Rydberg blockade on a 40-site patch of the kagome lattice, at detuning Δ = 2

40 atoms sit on a triangular grid of spacing 1 (dots are empty):
   .   .   1   .   2   .   .
 .   .   3   4   5   6   .   .
   .   .   .   7   .   .   .
 .   8   9  10  11  12  13   .
  14   .  15   .  16   .  17
18  19  20  21  22  23  24  25
   .  26   .  27   .  28   .
 .  29  30  31  32  33  34   .
   .   .  35   .  36   .   .
 .  37  38   .   .  39  40   .
A radius of 1.9 blockades 116 pairs. No such pair may be doubly excited. In units of half the Rabi frequency, H = −Σ σˣᵢ − Δk on the allowed configurations, where k counts excited atoms and Δ = 2. Bound the lowest energy E₀.

Bounds, including those on Hψ/ψ, ⟨k⟩ and the cliques' levels, are rounded outwards (lower ones down, upper ones up). Widths come from the printed bounds.

Keeping the blockade only inside the cliques {1,3,4}, {2,5,6}, {7,10,11}, {8,9}, {12,13,17}, {14,18,19}, {15,20,21}, {16,22,23}, {24,25}, {26,29,30}, {27,31,32}, {28,33,34}, {35,37,38}, {36,39,40} enlarges the space, which can only lower the energy. Each clique is then a superatom whose drive grows as √size, with lowest level −(2 + √(4 + 4×3))/2 = −3 and −(2 + √(4 + 4×2))/2 > −2.733, so E₀ ≥ −12×3 − 2×2.733 = −41.466. Keeping it inside the larger parts {1…20} and {21…40}, with 2187 and 1870 states, certified diagonalization gives E₀ ≥ −19.384 − 19.454 = −38.838.

Off-diagonal elements are ≤ 0, so E₀ ≥ min Hψ/ψ for any ψ > 0 (Barta). The N(k) configurations with k excitations leave at most F(k) atoms free to be excited. Take ψ = 1ᵏ. Then Hψ/ψ (last column) is lowest for an excited set that leaves the most free:
k | N | F | −k − 2k − F ≥
0 | 1 | 40 | −40
1 | 40 | 36 | −39
2 | 664 | 34 | −40
3 | 6014 | 31 | −40
4 | 32,909 | 28 | −40
5 | 114,048 | 25 | −40
6 | 255,981 | 22 | −40
7 | 375,923 | 19 | −40
8 | 363,403 | 16 | −40
9 | 233,517 | 14 | −41
10 | 101,904 | 11 | −41
11 | 31,189 | 9 | −42
12 | 6760 | 5 | −41
13 | 947 | 3 | −42
14 | 64 | 0 | −42
So this ψ gives E₀ ≥ −42.00. From above, ψ = 2.7ᵏ weights the rows by N×7.29ᵏ, mostly k = 9 (2.5%), k = 10 (8.0%), k = 11 (17.8%), k = 12 (28.2%), k = 13 (28.8%) and k = 14 (14.2%). The unrounded weights give ⟨k⟩ ≥ 12.1319, so E₀ ≤ −(2 + 2/2.7)⟨k⟩ ≤ −33.25.

Now let ψ be any function of k. Barta gives E₀ ≥ −41.23 if every ratio r(k) = ψ(k+1)/ψ(k) has F(k)r(k) ≤ 41.23 − 2k − k/r(k−1). Rounding each down:
  r(0) = 41.23/40 → 1.03
  r(1) = (41.23 − 2 − 1/1.03)/36 → 1.062
  r(2) = (41.23 − 4 − 2/1.062)/34 → 1.039
  r(3) = (41.23 − 6 − 3/1.039)/31 → 1.043
  r(4) = (41.23 − 8 − 4/1.043)/28 → 1.049
  r(5) = (41.23 − 10 − 5/1.049)/25 → 1.058
  r(6) = (41.23 − 12 − 6/1.058)/22 → 1.07
  r(7) = (41.23 − 14 − 7/1.07)/19 → 1.088
  r(8) = (41.23 − 16 − 8/1.088)/16 → 1.117
  r(9) = (41.23 − 18 − 9/1.117)/14 → 1.083
  r(10) = (41.23 − 20 − 10/1.083)/11 → 1.09
  r(11) = (41.23 − 22 − 11/1.09)/9 → 1.015
  r(12) = (41.23 − 24 − 12/1.015)/5 → 1.081
  r(13) = (41.23 − 26 − 13/1.081)/3 → 1.068
and finally 41.23 − 28 − 14/1.068 ≈ 0.12 ≥ 0. This is a tridiagonal eigenproblem with squared off-diagonals (k+1)F(k) = 40, 72, 102, 124, 140, 150, 154, 152, 144, 140, 121, 108, 65, 42. Rayleigh's upper bound replaces F(k) by its mean (k+1)N(k+1)/N(k), giving 40, 66.4, 81.5, 87.6, 86.6, 80.8, 72.0, 61.9, 52.0, 43.6, 37.0, 31.2, 23.7, 13.2.

Barta's and Rayleigh's bounds, each optimized separately, with parameters counted after symmetry and widths relative to the 5.25 that driving provably gains below −28:
  ψ(k), from the two tridiagonal eigenvalues (14 parameters): [−41.23, −33.25], 152%
The larger parts do better from below, and narrow that to [−38.838, −33.25], 106%.

Elsewhere ψ(k) gives [−8.54, −7.65] at Δ = −4, [−23.22, −17.05] at Δ = 0 and [−282.06, −280.65] at Δ = 20. For large Δ the ends approach −14Δ − 42/Δ and −14Δ − 13.2/Δ.